Bounds on the magnetization of the t–J–V model on the kagome strip at n = 2/5

Spin-½ electrons move on an infinite one-dimensional lattice with sites A, B, C, D and E in each cell, and the operators c are projected so that no site is doubly occupied. Each cell's bonds, with the far end's cell offset in brackets, are of three types:
  α (spokes): A–B, A–C, A–D, A–E, with t = −1, V = 2, J = 0.4
  β (edges): B–D, C–E, with t = −0.5, V = 1, J = 0.1
  γ (edges): D–B(1), E–C(1), with t = −0.5, V = 1, J = 0.1
Coordination numbers are 4 for A, and 3 for B, C, D and E.

  H = Σ_bonds [−t T_ij + V n_i n_j + J(S_i·S_j − (1/4) n_i n_j)],

with T_ij = Σ_σ (c†_iσ c_jσ + h.c.), n_i = n_i↑ + n_i↓ and S_i the spin at i. There are n = 2/5 electrons per site, or 2 per cell. Let m be twice the total Sᶻ per site, and e(m) the lowest energy per site at that m. How large can m be in a ground state, with and without a field term −b m?

Bounds are rounded outwards (lower ones down, upper ones up), and the lines' intercepts down. Percentages come from the printed numbers.

Lower bounds come from Anderson's argument. In a symmetry-averaged state equivalent terms have equal means, so one cell of H − μ Σ n_i − 2bSᶻ has the same mean as any cluster operator h with the same total coefficient for each type of term. That mean is at least the lowest level of h over all particle numbers. The equivalent sites are B ~ C ~ D ~ E. The coefficients are optimized on the sites A0 B0 D0 E0 B1, and then on A0 B0 C0 D0 E0 A1 B1 C1 D1 E1, there with T_ij and S_i·S_j allowed on further pairs, in 10 s a point. Sites are named by position, so B1 is site B of cell 1. Upper bounds are from matrix-product states of bond dimension up to 56. The gap between the two is given relative to the energy 0.6727 that the lowest trial state gains over uncorrelated sites, filled at random. These have energy 0.3680.

At m = 4/15, with sites numbered from 1 as listed, the coefficients on five sites, at μ = 0.31 and b = 0, round to
  h = 1.59 T_12 + 2.22 T_13 + 0.19 T_14 + T_23 + T_35 + 1.05 S_1·S_2 + 0.61 S_1·S_3 − 0.06 S_1·S_4 + 0.2 S_2·S_3 + 0.2 S_3·S_5 + 2.6 n_1 n_2 + 2.82 n_1 n_3 + 2.18 n_1 n_4 + 1.95 n_2 n_3 + 1.95 n_3 n_5 − 0.31 n_1 − 0.87 n_2 + 0.02 n_3 − 0.78 n_4 + 0.39 n_5.
With 0, 1, 2, … electrons the lowest levels are about 0.00, −2.698, −2.696, −2.692, 0.09, 8.98. The proved minimum gives e ≥ [−2.6985 + 0.31 × 2]/5 = −0.4157. A separate certificate, not shown, has less rounded coefficients, and its own minimum over all particle numbers gives −0.4152.

The table's other lower bounds, including all those on 10 sites, come from separate certificates that are not shown. Unless stated otherwise, what follows uses the better lower bound in each row. Full polarization is m = 2/5. Each certificate holds at every m, as a line of slope b below e(m).
m | lower bound, 5 sites | lower bound, 10 sites | upper bound | gap | the better bound's line
0 | −0.4152 | −0.3210 | −0.3047 | 2.4% | −0.321 + 0.001m
2/15 | −0.4152 | −0.3200 | −0.2988 | 3.2% | −0.3219 + 0.014m
1/5 | −0.4152 | −0.3186 | −0.2960 | 3.4% | −0.324 + 0.027m
4/15 | −0.4152 | −0.3163 | −0.2900 | 3.9% | −0.3265 + 0.038m
2/5 | −0.4152 | −0.3095 | −0.2865 | 3.4% | –
At full polarization any large enough b will do, so no line is listed.

Without a field, no line may lie above a trial energy at the ground state's m. Here the state with m = 0 reaches −0.3047, and the table's lines give no useful limit on m. By convexity and spin reversal e(0) is the minimum, so full polarization costs at most −0.2865 + 0.3210 = 0.0345 per site. These bounds do not show that it costs anything.

Convexity also brackets the field that holds a given m between chords (lower limits under 0.01 are left out):
  m = 2/15: b ≤ (−0.2865 + 0.3200)/(4/15) ≤ 0.13
  m = 1/5: b ≤ (−0.2865 + 0.3186)/0.2 ≤ 0.17
  m = 4/15: b ≤ (−0.2865 + 0.3163)/(2/15) ≤ 0.23